The ground-state spin of spins 1 on an 8-site fragment of the triangular lattice

All 8 sites have spin s = 1. H = Σ J Sᵢ·Sⱼ over 11 bonds:
J = 2 on 1–5, 1–6, 4–7, 4–8, 5–6, 7–8
J = 1 on 1–2, 2–3, 2–6, 3–4, 3–7
Without diagonalizing, which total spin from 0 to 8 has the least energy E(S)? M is the total Sᶻ.

Bounds are rounded outwards (lower ones down, upper ones up). Differences and the percentage come from the printed bounds.

Lieb–Mattis fails on the loop 1–2–6–1, with its 3 antiferromagnetic bonds. A best collinear state turns 2, 4, 5, 7 down and frustrates 1–6, 4–7, for an energy −17 + 2×4 = −9 and |M| = 0.

S(A) sums the spins on the sites A, and a ⊗ b → c gives the sizes of two spins and of their sum. In a coupled state Sᵢ acts as gᵢS(A) (projection theorem), with g = 1 at first. Joining A to B adds the energy K times the product S(A)·S(B), where K = Σ J gᵢgⱼ over the bonds between them:
  Align S(2,5) to 2: g = 1/2.
  Align S(3,8) to 2: g = 1/2.
  S₁ with S₆, 1 ⊗ 1 → 1: product (2 − 2 − 2)/2 = −1, K = 2, energy −2; g scales by 1/2 and 1/2.
  S₄ with S₇, 1 ⊗ 1 → 1: product (2 − 2 − 2)/2 = −1, K = 2, energy −2; g scales by 1/2 and 1/2.
  S(1,6) with S(2,5), 1 ⊗ 2 → 1: product (2 − 2 − 6)/2 = −3, K = 2×1×(1/2)×(1/2) + 2×2×(1/2)×(1/2) = 1.5, energy −4.5; g scales by (2 − 3)/2 = −1/2 and 3/2.
  S(1,2,5,6) with S(4,7), 1 ⊗ 1 → 2: product (6 − 2 − 2)/2 = 1, K = 0, energy 0; g scales by 1/2 and 1/2.
  S(1,2,4,5,6,7) with S(3,8), 2 ⊗ 2 → 0: product (0 − 6 − 6)/2 = −6, K = 1×(3/8)×(1/2) + 2×1×(1/4)×(1/2) + 2×2×(1/4)×(1/2) = 0.9375, energy −5.625.
So min E ≤ −2×2 − 4.5 − 5.625 = −14.125, with S = 0. A matrix-product state certifies E(0) ≤ −14.936. Any sector with a lower bound above that is out.

Split H − 3M into solvable pieces, whose minima add up to a lower bound. M′ is a piece's own M:
  S₂·S₃ − M′ is least at 1 ⊗ 1 → 0: −2 − 1×0 = −2
  0.25 S₁·S(2,5) − 0.5M′ is least at 1 ⊗ 2 → 1: 0.25×(−3) − 0.5×1 = −1.25; likewise S₄·S(3,8), S₆·S(2,5) and S₇·S(3,8)
  0.25 S(1,2,6)² − 0.5M′ is least at spin 0: 0.25×0 − 0.5×0 = 0; likewise S(3,4,7)²
  0.75 S(1,5,6)² − 1.5M′ is least at spin 0: 0.75×0 − 1.5×0 = 0; likewise S(4,7,8)²
  0.25 S(1,6)·S(2,5) − 0.5M′ is least at 2 ⊗ 2 → 1: 0.25×(−5) − 0.5×1 = −1.75; likewise S(3,8)·S(4,7)
Bonds in several pieces get their full J: 0.5 + 2×0.25 = 1 on 1–2; 1.5 + 2×0.25 = 2 on 1–5; 1.5 + 0.5 = 2 on 1–6 (and bonds equivalent by symmetry). The pieces' fields total 1.5 + 3×0.5 = 3 on 1, 4…8; 1 + 4×0.5 = 3 on 2, 3. Subtract the squares' s(s+1) terms, 12. The sum is −2 − 4×1.25 − 2×1.75 − 12 = −22.5, so at M = S, E(S) ≥ −22.5 + 3S. That reaches −14.936 at S ≈ 2.52, and excludes S ≥ 3.

A moment bound minimizes ⟨H⟩ requiring only ⟨O†O⟩ ≥ 0 for spin polynomials O of a given degree (at degree 3, scalars and vectors on connected sites), and that S² acts as S(S+1) in the moments used. Optimality adds two facts about a sector's lowest state: ⟨[H, Sᵢ·Sⱼ×Sₖ]⟩ = 0, and ⟨[O, [H, O]]⟩ ≥ 0 for O = Σ c Sᵢ·Sⱼ. Certified bounds on E(S) (costs are for S = 0), with a dash where one wasn't run:
S | multiplets | degree 1 (10 moments, <0.1 s) ≥ | degree 2 (109, <0.1 s) ≥ | + optimality (109, 0.1 s) ≥ | + degree 3 (271, 0.2 s) ≥ | trial ≤
0 | 91 | −19.001 | −15.508 | −15.496 | −14.938 | −14.936
1 | 232 | −18.201 | −14.724 | −14.703 | −14.467 | −14.399
2 | 280 | −16.601 | −13.036 | – | – | –
The spins not listed are already excluded.

Degree 1 removes none; degree 2 removes S = 1 and 2. E(0) is enclosed to 0.002 (0.013% of 14.936). So the ground state has S = 0, as the collinear state suggests. The lowest level of another spin lies between −14.467 + 14.936 = 0.469 and −14.399 + 14.938 = 0.539 higher. In H − hM, no higher spin crosses before h = 0.469.

Uncertified, symmetrized ⟨Sᵢ·Sⱼ⟩ at S = 0 in the last relaxation (trial state in brackets), for one bond of each symmetry class: −0.45 (−0.45) on 1–2, −0.93 (−0.92) on 1–5, −1.00 (−1.00) on 1–6, −1.73 (−1.73) on 2–3.